Exactly solvable pieces for the SU(3) Heisenberg model on a modulated body-centred cubic lattice, J = (3/4, 1, 1/3)

SU(3) spins, each with three colours, sit on an infinite body-centred cubic lattice with a periodic pattern of couplings. Its 3D cell has five sites (A1, A2, B1, B2, C), and A2(−1,0,0) is A2 shifted by (−1,0,0) cells. Each cell's 20 bonds form three symmetry classes:
class 1, J₁ = 3/4: A1–A2, A1–A2(−1,0,0), A1–A2(0,−1,0), A1–A2(−1,−1,0) (making sheets)
class 2, J₂ = 1: A1–B1, A1–B1(−1,0,0), A1–B1(0,1,0), A1–B1(−1,1,0), A2–B2, A2–B2(1,0,0), A2–B2(0,−1,0), A2–B2(1,−1,0) (making sheets)
class 3, J₃ = 1/3: B1–C(0,0,−1), B1–C(1,0,−1), B1–C(0,−1,−1), B1–C(1,−1,−1), B2–C, B2–C(−1,0,0), B2–C(0,1,0), B2–C(−1,1,0) (making sheets)
H = Σ J Pᵢⱼ counts each bond once, and Pᵢⱼ swaps two sites' colours. Bound the ground-state energy per site, e.

Decimal bounds are rounded outwards (lower ones down, upper ones up). Gaps and percentages come from the printed numbers.

Let pₖ be the mean of ⟨P⟩ over class k. The classes have 4/5, 8/5 and 8/5 bonds per site, so e = (3/5)p₁ + (8/5)p₂ + (8/15)p₃. An operator inequality on a small piece, averaged over its symmetry copies, constrains p₁, p₂ and p₃ in any state. Minimizing e under such constraints gives a lower bound. A piece's sites are numbered as listed. The sum C of all swaps within a set equals Σ (column − row) over the boxes of its Young diagram, which has at most three rows, and subsets' diagrams combine by the Littlewood–Richardson rule. Diagrams are given by row lengths, in the order of the C terms.

Single bonds allow −1 ≤ p₁, p₂, p₃ ≤ 1, so e ≥ −41/15, with the optimum p = (−1, −1, −1).

Stars.
(a) On the four-arm star {A1, B1, B1(−1,0,0), B1(0,1,0), B1(−1,1,0)}, P₁₂+P₁₃+P₁₄+P₁₅ = C(1…5) − C(2…5) has minimum −2, at [2,2,1] [2,2] (C = −2, 0) and [3,1,1] [3,1] (C = 0, 2), and next −1, at [4,1] [4] (C = 5, 6). Its four bonds of class 2 give 4p₂ ≥ −2, which the last optimum's −4 violates.
(b) On the eight-arm star {A1, A2, B1, A2(−1,0,0), A2(0,−1,0), B1(−1,0,0), B1(0,1,0), A2(−1,−1,0), B1(−1,1,0)}, P₁₂+P₁₃+P₁₄+P₁₅+P₁₆+P₁₇+P₁₈+P₁₉ = C(1…9) − C(2…9) has minimum −2, at [4,4,1] [4,4] (C = 6, 8), [5,3,1] [5,3] (C = 8, 10), [6,2,1] [6,2] (C = 12, 14) and others, and next −1. Its bonds 1–2, 1–4, 1–5, 1–8 (class 1) and 1–3, 1–6, 1–7, 1–9 (class 2) give 4p₁ + 4p₂ ≥ −2, which the last optimum's −8 violates.
(c) The eight-arm star {B1, A1, A1(1,0,0), A1(0,−1,0), C(0,0,−1), A1(1,−1,0), C(1,0,−1), C(0,−1,−1), C(1,−1,−1)} has the levels of (b). Its bonds 1–2, 1–3, 1–4, 1–6 (class 2) and 1–5, 1–7, 1–8, 1–9 (class 3) give 4p₂ + 4p₃ ≥ −2, which the last optimum's −8 violates.
By (a), (b) and (c), e = (7/60)(4p₂) + (3/20)(4p₁ + 4p₂) + (2/15)(4p₂ + 4p₃) ≥ −7/30 − 3/10 − 4/15 = −4/5, now at p = (0, −1/2, 0).

Complete multipartite pieces.
(d) On the square {A1, B2, A2, A2(−1,0,0)} (opposite corners first), P₁₃+P₁₄+P₂₃+P₂₄ = C(1…4) − C(3,4) − C(1,2) has minimum −2, at [2,1,1] [2] [1,1] (C = −2, 1, −1) and [2,2] [2] [2] (C = 0, 1, 1), up to swapping like groups of sites, and next 0, for example at [2,1,1] [1,1] [1,1] (C = −2, −1, −1). Its bonds 1–3, 1–4 (class 1) and 2–3, 2–4 (class 2) give 2p₁ + 2p₂ ≥ −2, which the last optimum's −1 satisfies.
They gain nothing, as p = (0, −1/2, 0) still satisfies all 9 inequalities kept for these pieces. The others aren't listed here.

Trial states give upper bounds.
A group of n sites, antisymmetrized in n colours, has P = −1 inside. Between groups of n and m sites with s colours in common, ⟨P⟩ = s/(nm).
Colour {A1} with 1, {A2, B2(1,0,0)} with 2,3, {B1, A1(1,−1,0)} with 2,3, {C} with 1, {A1(0,0,1), B1(0,0,1)} with 2,3, {A2(0,0,1)} with 1, {B2(0,0,1), A2(0,1,1)} with 2,3, {C(0,0,1), B1(0,0,2)} with 1,2 and {B2(0,0,2), C(0,0,2)} with 1,2, and repeat by (1,0,0), (0,3,0) and (0,1,−1). Then p₁ = (8 × 0 + 4 × 1/2)/12 = 1/6, p₂ = (4 × (−1) + 8 × 0 + 8 × 1/4 + 4 × 1/2)/24 = 0 and p₃ = (2 × (−1) + 4 × 0 + 12 × 1/4 + 6 × 1/2)/24 = 1/6, so e ≤ 17/90 < 0.1889.
Colour {A1, B1, A1(0,−1,0)} with 1,2,3, {A2, B2(1,0,0), C(1,0,0)} with 1,2,3, {B2, A2(0,1,0), C(−1,0,0)} with 1,2,3, {C, A2(−1,0,0), B2(0,−1,0)} with 1,2,3 and {A1(0,0,1), B1(0,0,1), B1(0,1,1)} with 1,2,3, and repeat by (1,2,0), (1,0,−1) and (1,−1,0). Then p₁ = 1/3, p₂ = (7 × (−1) + 17 × 1/3)/24 = −1/18 and p₃ = (3 × (−1) + 21 × 1/3)/24 = 1/6, so e ≤ 1/5 = 0.2.
Random colours have e = 41/45, and the first state gains 13/18 on that.

Each row keeps the pieces above it, except in the last column. Gaps run from the exact fractions above to the 17/90 of the first state, relative to that gain.
pieces added | inequalities kept for these pieces (the strongest for each left side) | e ≥ | gap | e ≥ from these and single bonds
single bonds | 6 | −2.7334 | 405% | −2.7334
stars | 13 | −0.8000 | 137% | −0.8000
complete multipartite pieces | 9 | −0.8000 | 137% | −1.3667
The last column also rests on:
  4p₂ ≥ −2, from equal weights on the square {A1, A1(1,0,0), B1, B1(0,1,0)} (opposite corners first)
  2p₂ + 2p₃ ≥ −2, from equal weights on the square {A1, C(0,0,−1), B1, B1(−1,0,0)} (opposite corners first)
  for complete multipartite pieces, e = (3/10)(2p₁ + 2p₂) + (7/60)(4p₂) + (4/15)(2p₂ + 2p₃) ≥ −3/5 − 7/30 − 8/15 = −41/30
Of the inequalities kept in all rows together, 16 aren't printed above, as no bound in the table needs them.

So −0.8000 ≤ e ≤ 0.1889. The first state leaves slack 2 in (a), 8/3 in (b) and 8/3 in (c). Multiplied by 7/60, 3/20 and 2/15, that is 24%, 40% and 36% of the gap of 89/90. With e ≤ 17/90, single bonds and the lettered inequalities force −0.500 ≤ p₂ ≤ 0.827.

With unweighted pieces alone, the bound depends on the number of colours as follows:
colours | inequalities that decide | e ≥
2 | 4p₂ ≥ −1 (four-arm star); 4p₁ + 4p₂ ≥ −1 (eight-arm star); 4p₂ + 4p₃ ≥ −1 (eight-arm star) | −2/5
3 | 4p₂ ≥ −2 (four-arm star); 4p₁ + 4p₂ ≥ −2 (eight-arm star); 4p₂ + 4p₃ ≥ −2 (eight-arm star) | −4/5
4 | 4p₂ ≥ −3 (four-arm star); 4p₁ + 4p₂ ≥ −3 (eight-arm star); 4p₂ + 4p₃ ≥ −3 (eight-arm star) | −6/5
5 | p₂ ≥ −1 (bond); 4p₁ + 4p₂ ≥ −4 (eight-arm star); 4p₂ + 4p₃ ≥ −4 (eight-arm star) | −8/5
6 | p₂ ≥ −1 (bond); 4p₁ + 4p₂ ≥ −5 (eight-arm star); 4p₂ + 4p₃ ≥ −5 (eight-arm star) | −113/60
8 | p₂ ≥ −1 (bond); 4p₁ + 4p₂ ≥ −7 (eight-arm star); 4p₂ + 4p₃ ≥ −7 (eight-arm star) | −49/20